Closed-walk bounds for the Γ-matrix Kitaev model on a bond-depleted kagome lattice, K = (1, 1, 1, 1)

Spins 3/2, each with five anticommuting Hermitian matrices Γ that square to 1, sit on an infinite kagome lattice with 1/4 of its bonds removed. Its 2D cell has twelve sites (A1 to A3, B1 to B6, C1 to C3), and B2(0,−1) is B2 shifted by (0,−1) cells. Each cell's 18 bonds form four symmetry classes:
class 1, K₁ = 1: B1–B2, B3–B4, B5–B6 (making dimers)
class 2, K₂ = 1: A1–A2, A1–A3, A2–A3 (making triangles)
class 3, K₃ = 1: B1–C1, B2–C1, B3–C2, B4–C2, B5–C3, B6–C3 (making three-site paths)
class 4, K₄ = 1: A1–B1, A1–B3, A2–B2(0,−1), A2–B6(1,−1), A3–B4(−1,0), A3–B5 (making three-site paths)
A site uses a different Γ for each of its bonds in H = Σ K ΓᵢΓⱼ. Bound the ground-state energy per site, e, without assuming a flux sector.

Bounds are rounded outwards (lower ones down, upper ones up). Gaps come from the printed bounds.

Kitaev's mapping turns H into free Majorana fermions with conserved bond signs uᵢⱼ = −uⱼᵢ = ±1. For the best signs, e = −⟨|ε|⟩/2, averaged over the eigenvalues ε of Mᵢⱼ = iKuᵢⱼ. Row sums show |ε| ≤ 4. The moments μₙ = ⟨εⁿ⟩ count closed walks, and odd loops cancel against their reverses. Let w₁, w₂, w₃, w₄, w₅, w₆, w₇ be the mean product of iu around these loops, from −1 (π flux) to 1:
w₁: A1–B1–B2–A2(0,1)–B6(1,0)–B5(1,0)–A3(1,0)–B4–C2–B3, three decagons a cell
w₂: A1–A2–B6(1,−1)–B5(1,−1)–A3(1,−1)–A1(1,−1)–B1(1,−1)–B2(1,−1)–A2(1,0)–A3(1,0)–B4–B3, one dodecagon a cell
w₃: A1–B1–C1–B2–A2(0,1)–B6(1,0)–C3(1,0)–B5(1,0)–A3(1,0)–B4–C2–B3, one dodecagon a cell
w₄: A1–A3–A2–B6(1,−1)–B5(1,−1)–A3(1,−1)–A1(1,−1)–B1(1,−1)–B2(1,−1)–A2(1,0)–A3(1,0)–B4–C2–B3, six 14-site loops a cell
w₅: A1–A2–B6(1,−1)–B5(1,−1)–A3(1,−1)–A2(1,−1)–A1(1,−1)–B1(1,−1)–B2(1,−1)–A2(1,0)–A3(1,0)–B4–C2–B3, three 14-site loops a cell
w₆: A1–A2–B6(1,−1)–C3(1,−1)–B5(1,−1)–A3(1,−1)–A1(1,−1)–B1(1,−1)–B2(1,−1)–A2(1,0)–A3(1,0)–B4–C2–B3, three 14-site loops a cell
w₇: A1–A3–A2–B6(1,−1)–B5(1,−1)–A3(1,−1)–A1(1,−1)–B1(1,−1)–B2(1,−1)–A2(1,0)–A1(1,0)–A3(1,0)–B4–B3, three 14-site loops a cell
With ΣK² = 4 at A1, 3 at B1 and 2 at C1,
  μ₂ = 3
  μ₄ = 16
  μ₆ = 203/2
  μ₈ = 708
  μ₁₀ = 10441/2 + 5w₁
  μ₁₂ = 79575/2 + 126w₁ + 2w₂ + 2w₃
  μ₁₄ = 309459 + 2016w₁ + 70w₂ + 49w₃ + 14w₄ + 7w₅ + 7w₆ + 7w₇

Cauchy–Schwarz gives e ≥ −√μ₂/2 ≥ −0.8661. An even polynomial that touches t = |ε| from above at 1 and 5/2 uses more:
  1475 + 2211t² − 272t⁴ + 16t⁶ − 3430t = (t − 1)²(2t − 5)²(59 + 28t + 4t²) ≥ 0.
Averaging gives 3430⟨|ε|⟩ ≤ 5380 for any flux. So e ≥ −269/343 > −0.7843.

For a trial sector, take u = 1 along each bond as listed, but −1 on B5–B6 and B4–C2, repeated in every cell. Then w₁ = 1, w₂ = −1, w₃ = −1, w₄ = 1, w₅ = 1, w₆ = 1 and w₇ = 1, and this sector has μ₄ = 16 and μ₆ = 203/2. Hölder's inequality gives e ≤ −√(μ₂³/μ₄)/2 ≤ −0.6495, and polynomials under |ε| of degree 8, 12, 16, 20 and 60 give −0.7070, −0.7245, −0.7321, −0.7376 and −0.7476. An uncertified band sum is −0.7482.

Any even polynomial above |ε| on [0, 4] bounds e from below once every loop is given its worst flux. A linear program picks one of each degree, and Sturm's theorem checks it. The last two columns describe the uncertified optimum, and like the gap they use the loop relations.
degree | loop types | e ≥ | with loop relations | relative gap to −0.7476 | touches at t | w₁, w₂, w₃, w₄
2 | 0 | −0.8661 | −0.8661 | 16% | 1.7 | –
4 | 0 | −0.8329 | −0.8329 | 11% | 1.6, 4.0 | –
6 | 0 | −0.7839 | −0.7839 | 4.9% | 1.0, 2.6 | –
8 | 0 | −0.7783 | −0.7783 | 4.1% | 0.9, 2.5, 4.0 | –
10 | 1 | −0.7618 | −0.7618 | 1.9% | 0.6, 1.9, 2.8 | 1
12 | 3 | −0.7604 | −0.7604 | 1.7% | 0.6, 1.9, 2.8, 4.0 | 1, −1, −1
14 | 7 | −0.7564 | −0.7564 | 1.2% | 0.5, 1.7, 2.3, 2.9 | 1, 1, −1, 1
16 | 15 | −0.7556 | −0.7555 | 1.1% | 0.5, 1.6, 2.2, 2.8, 4.0 | 1, 1, −1, 1
18 | 36 | −0.7532 | −0.7529 | 0.71% | 0.4, 1.3, 2.0, 2.7, 2.9 | 1, −1, −1, 1
20 | 66 | −0.7530 | −0.7526 | 0.67% | 0.4, 1.3, 2.0, 2.6, 2.9 | 1, −1, −1, 1
The 280 loop relations at degree 20 are among the linear inequalities that follow when two loops' signs fix that of a third.

The best lower bound is the table's entry for degree 20 with loop relations, from a separate polynomial that isn't printed. So −0.7526 ≤ e ≤ −0.7476. The 0.005 between the bounds is too wide for this energy argument to fix the sign of w₁, w₂ or w₃. Only w₁, w₂ and w₃ were tested in this way.